Local energies of the spin-1 Heisenberg trimerized chain

Each cell n ∈ ℤ has spins aₙ, bₙ and cₙ of length 1 (ħ = 1), and

H = Σₙ [aₙ·bₙ + bₙ·cₙ − 2 cₙ·aₙ₊₁].

Bound the ground-state energy per cell, e, by Barta's inequality with Jastrow functions.

Bounds are rounded outwards (lower ones down, upper ones and ⟨H⟩ up), but a fraction's decimal after ≈ is rounded to the nearest. Gaps come from the printed bounds.

Turning every bₙ by π about z leaves no positive off-diagonal element. The ground state is then nonnegative, so for any ψ > 0, e is an average of the local energy Hψ/ψ per cell over configurations, and at least its minimum. For spins of length s and z component m, put ψ = φ Π √binomial(2s, s + m). A step from m to m ± 1 then contributes s ∓ m in place of a square root. A pattern lists the sites in the order a₁, b₁, c₁, a₂, … and repeats. In patterns, +, 0 and − are m = 1, 0 and −1.

For φ = 1 the local energy is 0 on +++, −2 on ++0, −4 on ++−, −8 on +−+ and −6 on +−0, and a search of all patterns finds nothing lower than −8.

For φ = Πₙ u^((bᶻₙ)²), lowering aᶻₙ and raising bᶻₙ multiplies φ by u^(2bᶻₙ + 1); lowering bᶻₙ and raising cᶻₙ, by u^(−2bᶻₙ + 1); lowering cᶻₙ and raising aᶻₙ₊₁, by 1 (with the values before the move).

pattern | local energy | at u = 2
+++ | 0 | 0.0000
++0 | −1 − u⁻¹ | −1.5000
++− | −2 − 2u⁻¹ | −3.0000
+0+ | −2 − 2u | −6.0000
+−+ | −4 − 4u⁻¹ | −6.0000
+−0 | −3 − 3u⁻¹ | −4.5000

Each piece of the local energy depends on at most two consecutive spins, so a configuration is a path through overlapping words, and the lowest is a cycle. The table shows a few, including the lowest from a search of them all, the pattern +0+, so e ≥ −6.

For φ = Πₙ u^((aᶻₙ)² + (cᶻₙ)²) v^(aᶻₙbᶻₙ + bᶻₙcᶻₙ) w^((bᶻₙ)²) t^(cᶻₙaᶻₙ₊₁), lowering aᶻₙ and raising bᶻₙ multiplies φ by u^(−2aᶻₙ + 1) v^(aᶻₙ − bᶻₙ + cᶻₙ − 1) w^(2bᶻₙ + 1) t^(−cᶻₙ₋₁); lowering bᶻₙ and raising cᶻₙ, by u^(2cᶻₙ + 1) v^(−aᶻₙ + bᶻₙ − cᶻₙ − 1) w^(−2bᶻₙ + 1) t^(aᶻₙ₊₁); lowering cᶻₙ and raising aᶻₙ₊₁, by u^(−2cᶻₙ + 2aᶻₙ₊₁ + 2) v^(−bᶻₙ + bᶻₙ₊₁) t^(cᶻₙ − aᶻₙ₊₁ − 1).

pattern | local energy | at u = 5/4, v = 3/4, w = 23/24, t = 17/11
+++ | 0 | 0.0000
++0 | −1 − uv⁻¹w⁻¹t | −3.6877
++− | 2 − 4u⁻²t − 2u⁻¹w⁻¹t | −4.5366
+0+ | −2 − 2u⁻¹vwt⁻¹ | −2.7441
+−+ | −4 − 4u⁻¹v²w⁻¹t⁻¹ | −5.2153
000 | −2(uv⁻¹w + u²t⁻¹) | −5.2165
++−+−− | 2 − 2(u⁻²v⁻²t + u⁻²v²t + u⁻¹w⁻¹t) | −5.2097
+−+000 | −1 − 2(u⁻¹v²w⁻¹ + v) − 0.5(uv⁻¹wt⁻¹ + uv⁻¹wt) | −5.1901

With words of four spins, the search finds no cycle below the pattern 000, so e ≥ −6385/1224 ≈ −5.2165.

A matrix-product state of bond dimension 32 gives e ≤ −4.657. Each row below optimizes one factor for every product of z components of its type and of even degree. Distances count places in the order above. The factors printed above were simplified, so a row of the same type can do better. A gap is the distance to −4.657 as a fraction of |e| ≈ 4.657.

products | factors | e ≥ | gap | some lowest patterns | ⟨H⟩ in ψ | time
one site | 3 | −6 | 29% | +−+, 000, −+− | −3.59999 | 0.01 s
pairs, distance ≤ 1 | 6 | −5.212 | 12% | +−+, 000, −+− | −4.250 | 0.02 s
pairs, distance ≤ 2 | 9 | −5.021 | 7.8% | +−+, 000, −+− | −4.577 | 0.03 s
pairs, distance ≤ 3 | 12 | −5.000 | 7.4% | +−+, 000, −+− | −4.586 | 0.1 s
degree ≤ 4, distance ≤ 1 | 9 | −5.113 | 9.8% | +−+, 000, −+− | −4.331 | 0.03 s
degree ≤ 4, distance ≤ 2 | 24 | −4.913 | 5.5% | +−+, 000, −+− | −4.582 | 0.2 s

So local energies and that state give −4.913 ≤ e ≤ −4.657. The lower bound comes from the optimized factors of the row “degree ≤ 4, distance ≤ 2”, by a separate certificate that is not printed. For comparison, locally translation-invariant density matrices on seven spins give e ≥ −4.673 (0.5 s), a gap of 0.016, which is 16 times narrower than the 0.256 of local energies. Altogether, with those density matrices, −4.673 ≤ e ≤ −4.657.